Five strictly correlated electrons in a Gaussian dot

In the continuous plane, five electrons have a density ρ ∝ exp(−r²). Pairs at distance d repel with w = 1/d − 1/√(d² + 16). V is the least mean repulsion of any plan, a joint distribution of the 5 positions with density ρ.

Bounds on V are rounded outwards (lower ones down, upper ones up), and percentages come from the printed numbers unless stated otherwise.

A first bound uses only ∫r²ρ = 5·1 = 5. As Σ_{i<j} d² = 5Σ|r_i|² − |Σr_i|², the mean d² of the 10 pairs is at most (1/2)·5 = 2.5, and since w is falling and convex in d², V is at least 10 times w at that d²: V ≥ 3.99.

Upper bounds. The mean number N(r) within r is 1, 2, … at r = 0.472, 0.715, 0.957, 1.27. Cut ρ into 2000 thin annuli of equal weight, deal them into 400 equally likely configurations, optimize each one's angles and rotate it at random. Placing electrons at N(r) = t, 1 + t, 2 + t, … for 0 < t < 1 gives V ≤ 5.4590, the zigzag t, 2 − t, 2 + t, 4 − t, 4 + t gives 5.3651, and annealing the deal gives 5.3505 (4 s).

Lower bounds. Suppose w ≥ g = u(r) + u(r′) + Σ_{l≤L} K_l(r, r′) cos lθ at all radii and mutual angles θ, where each kernel K_l is positive semidefinite. Summed over all pairs and self-pairs, its term is a sum of squared multipole moments, which average at least those of ρ (zero for l > 0). So V ≥ 4∫ρu + ½∬ρρK₀ − ½Σ∫ρK_l(r, r). A semidefinite program finds g in 18 radial splines, and interval arithmetic checks it everywhere, lowering it slightly where needed. Gaps to the best plan are relative to its repulsion:
L | unknowns | V ≥ | gap | time | g at r = r′ = 0.83
0 | 171 | 4.0216 | 25% | 5 s | 0.372
1 | 342 | 5.1647 | 3.5% | 6 s | 0.596 + 0.288 cos θ
2 | 513 | 5.3430 | 0.14% | 7 s | 0.705 + 0.425 cos θ + 0.092 cos 2θ
3 | 684 | 5.3443 | 0.12% | 12 s | 0.714 + 0.441 cos θ + 0.103 cos 2θ + 0.005 cos 3θ
4 | 855 | no gain | 0.12% | 12 s | 0.714 + 0.441 cos θ + 0.103 cos 2θ + 0.005 cos 3θ
Terms of g under 0.0005 in size are left out.

So 5.3443 ≤ V ≤ 5.3505. What follows is uncertified. In the best plan, multipole fluctuations account for 4% of the unrounded gap (l = 0), 35% (l = 1), 2% (l = 2) and 7% (l = 3). The rest is any other l, w − g on the plan's pairs, and discretization.

The bound's derivative approximates the Kantorovich potential v = δV/δρ; a trap −v would balance the repulsion. The last three columns are averages over the best plan, for an electron at r and for the count within r:
r | N(r) | ρ | v − v(1.8) | outward force | distance to nearest neighbour | count's variance
0.2 | 0.20 | 1.5 | 2.69 | 1.0 | 0.90 | 0.16
0.36 | 0.61 | 1.4 | 2.47 | 1.6 | 0.90 | 0.24
0.49 | 1.07 | 1.3 | 2.23 | 2.1 | 0.91 | 0.06
0.61 | 1.55 | 1.1 | 1.98 | 2.3 | 0.89 | 0.29
0.72 | 2.02 | 0.95 | 1.73 | 2.2 | 0.92 | 0.40
0.83 | 2.49 | 0.80 | 1.49 | 2.1 | 0.96 | 0.36
0.95 | 2.97 | 0.65 | 1.24 | 2.0 | 1.0 | 0.13
1.1 | 3.51 | 0.47 | 0.949 | 1.8 | 1.1 | 0.30
1.2 | 3.82 | 0.38 | 0.775 | 1.7 | 1.1 | 0.35
1.5 | 4.47 | 0.17 | 0.335 | 1.3 | 1.3 | 0.25
1.8 | 4.80 | 0.062 | 0 | 0.98 | 1.5 | 0.16

How closely the rounded series for g follow w at r = r′ = 0.83 (rounded and not yet lowered, they can slightly exceed it):
θ | w | L = 1 | L = 2 | L = 4
15° | 4.366 | 0.874 | 1.195 | 1.233
30° | 2.079 | 0.845 | 1.119 | 1.147
45° | 1.327 | 0.800 | 1.006 | 1.022
60° | 0.960 | 0.740 | 0.872 | 0.878
75° | 0.747 | 0.671 | 0.735 | 0.735
90° | 0.612 | 0.596 | 0.613 | 0.611
105° | 0.522 | 0.521 | 0.515 | 0.514
120° | 0.460 | 0.452 | 0.447 | 0.447
150° | 0.392 | 0.347 | 0.383 | 0.384
180° | 0.372 | 0.308 | 0.372 | 0.371

Each program's dual is a relaxed pair distribution. In any plan 5 + 2⟨Σ_{i<j} cos lθ⟩ is a mean square, but these distributions need to keep it nonnegative only for l ≤ L:
l | L = 1 | L = 2 | L = 4 | plan
1 | 0.3 | 0.5 | 0.6 | 0.6
2 | −9 | 0.7 | 0.7 | 0.6
3 | 13 | −1.1 | 0.8 | 1.1
4 | 13 | 19 | 16 | 15
5 | −6 | 1.3 | 1.3 | 2.8
6 | 6 | 6 | 7 | 3

Some of the plan's configurations, as radii and angles from the outermost, with their repulsion before rounding:
1.2 at 0°, 1.0 at 93°, 0.96 at 268°, 0.76 at 180°, 0.14 at 5°: repulsion 5.53
1.3 at 0°, 1.3 at 104°, 0.74 at 277°, 0.72 at 187°, 0.25 at 49°: repulsion 5.47
1.4 at 0°, 1.3 at 111°, 0.71 at 281°, 0.63 at 189°, 0.33 at 48°: repulsion 5.39
1.7 at 0°, 1.1 at 113°, 0.75 at 281°, 0.54 at 190°, 0.39 at 34°: repulsion 5.26
2.3 at 0°, 0.92 at 97°, 0.89 at 267°, 0.48 at 181°, 0.45 at 3°: repulsion 5.01